When does a star of 1 + 10 + 1 relativistic bosons with masses 1, 3 and 4 collapse?

In the 3D continuum, H = Σ √(pᵢ² + mᵢ²) − GΣ mᵢmⱼ/rᵢⱼ, with ħ = c = 1. The bosons are 1 of mass 1 (A), 10 of mass 3 (B) and 1 of mass 4 (C). Bound G*, the coupling beyond which H has no lower bound.

Final and intermediate bounds are rounded outwards (lower ones down, upper ones up), with each t rounded up. Gaps come from the printed bounds.

1. Sharing out the pairs. By Kato's inequality, √(p² + m²) ≥ |p| ≥ 2/(πr) about any point. Split each pair's attraction between its two ends, and call a particle's total its load. Then H ≥ 0 if G times every load is at most 2/π. In units of G, the strengths total 405 for BB, 30 for AB, 4 for AC and 120 for BC.
Split evenly, each A carries (0.5·30 + 0.5·4) = 17, B carries (405 + 0.5·30 + 0.5·120)/10 = 48 and C carries (0.5·4 + 0.5·120) = 62. So G* ≥ 2/(π·62) ≥ 0.01026.
If A takes all of AB, A takes all of AC and B takes 0.6 of BC, each A carries (30 + 4) = 34, B carries (405 + 0.6·120)/10 = 47.7 and C carries (0.4·120) = 48. So G* ≥ 2/(π·48) ≥ 0.01326.

2. A collapsing state. √(p² + m²) ≤ |p| + m, and e^(−ar) has ⟨|p|⟩ = 8a/(3π). Clouds from e^(−ar) and e^(−br) have ⟨1/r₁₂⟩ = ab(a² + 3ab + b²)/(a + b)³, which is 5a/8 at a = b. Put A in e^(−λr), B in e^(−4λr) and C in e^(−5λr). The kinetic energy is at most the rest mass plus 368λ/(3π). The attraction is Gλ times 405·5·4/8 + 30·4·(1² + 3·4 + 4²)/5³ + 4·5·(1² + 3·5 + 5²)/6³ + 120·4·5·(4² + 3·4·5 + 5²)/9³ ≥ 1376.6. If that wins, ⟨H⟩ → −∞ as λ grows, so G* ≤ 368/(3π·1376.6) ≤ 0.02837.

Result: 0.01326 ≤ G* ≤ 0.02837. Relative to the upper bound, 0.02837, the gaps are 63.8% (even split) and 53.3% (tuned split).

Below collapse, use √(p² + m²) ≥ t|p| + m√(1 − t²) with t ≥ πG·load/2, so that t|p| cancels each load. From above, ⟨√(p² + m²)⟩ ≤ √(⟨p²⟩ + m²). At G = 0.009, t = 0.481, 0.675, 0.679 puts the lowest energy above √(1 − 0.481²) + 30·√(1 − 0.675²) + 4·√(1 − 0.679²) ≥ 25.94. Step 2's state at λ = 0.21 puts it below √(0.21² + 1²) + 10·√(0.84² + 3²) + √(1.05² + 4²) − 0.009·0.21·1376.6 ≤ 33.71, against the rest mass 35.

Second case. The bosons are 1 of mass 2 (A), 10 of mass 3 (B) and 1 of mass 4 (C).

1. Sharing out the pairs. In units of G, the strengths total 405 for BB, 60 for AB, 8 for AC and 120 for BC.
Split evenly, each A carries (0.5·60 + 0.5·8) = 34, B carries (405 + 0.5·60 + 0.5·120)/10 = 49.5 and C carries (0.5·8 + 0.5·120) = 64. So G* ≥ 2/(π·64) ≥ 0.00994.
If A takes 0.69 of AB, A takes all of AC and B takes 0.59 of BC, each A carries (0.69·60 + 8) = 49.4, B carries (405 + 0.31·60 + 0.59·120)/10 = 49.44 and C carries (0.41·120) = 49.2. So G* ≥ 2/(π·49.44) ≥ 0.01287.

2. A collapsing state. Put A in e^(−3λr), B in e^(−4λr) and C in e^(−5λr). The kinetic energy is at most the rest mass plus 384λ/(3π). The attraction is Gλ times 405·5·4/8 + 60·3·4·(3² + 3·3·4 + 4²)/7³ + 8·3·5·(3² + 3·3·5 + 5²)/8³ + 120·4·5·(4² + 3·4·5 + 5²)/9³ ≥ 1491.5. If that wins, ⟨H⟩ → −∞ as λ grows, so G* ≤ 384/(3π·1491.5) ≤ 0.02732.

Result: 0.01287 ≤ G* ≤ 0.02732. Relative to the upper bound, 0.02732, the gaps are 63.6% (even split) and 52.9% (tuned split).

At G = 0.009, t = 0.699, 0.699, 0.696 puts the lowest energy above 2·√(1 − 0.699²) + 30·√(1 − 0.699²) + 4·√(1 − 0.696²) ≥ 25.75. Step 2's state at λ = 0.22 puts it below √(0.66² + 2²) + 10·√(0.88² + 3²) + √(1.1² + 4²) − 0.009·0.22·1491.5 ≤ 34.57, against the rest mass 36.

Third case. The bosons are 1 of mass 3 (A), 10 of mass 6 (B) and 1 of mass 10 (C).

1. Sharing out the pairs. In units of G, the strengths total 1620 for BB, 180 for AB, 30 for AC and 600 for BC.
Split evenly, each A carries (0.5·180 + 0.5·30) = 105, B carries (1620 + 0.5·180 + 0.5·600)/10 = 201 and C carries (0.5·30 + 0.5·600) = 315. So G* ≥ 2/(π·315) ≥ 0.002021.
If A takes 0.96 of AB, A takes all of AC and B takes 0.66 of BC, each A carries (0.96·180 + 30) = 202.8, B carries (1620 + 0.04·180 + 0.66·600)/10 ≤ 202.4 and C carries (0.34·600) = 204. So G* ≥ 2/(π·204) ≥ 0.003120.

2. A collapsing state. Put A in e^(−λr), B in e^(−2λr) and C in e^(−3λr). The kinetic energy is at most the rest mass plus 192λ/(3π). The attraction is Gλ times 1620·5·2/8 + 180·2·(1² + 3·2 + 2²)/3³ + 30·3·(1² + 3·3 + 3²)/4³ + 600·2·3·(2² + 3·2·3 + 3²)/5³ ≥ 3091.1. If that wins, ⟨H⟩ → −∞ as λ grows, so G* ≤ 192/(3π·3091.1) ≤ 0.006591.

Result: 0.003120 ≤ G* ≤ 0.006591. Relative to the upper bound, 0.006591, the gaps are 69.3% (even split) and 52.7% (tuned split).

At G = 0.002, t = 0.638, 0.636, 0.641 puts the lowest energy above 3·√(1 − 0.638²) + 60·√(1 − 0.636²) + 10·√(1 − 0.641²) ≥ 56.28. Step 2's state at λ = 0.81 puts it below √(0.81² + 3²) + 10·√(1.62² + 6²) + √(2.43² + 10²) − 0.002·0.81·3091.1 ≤ 70.54, against the rest mass 73.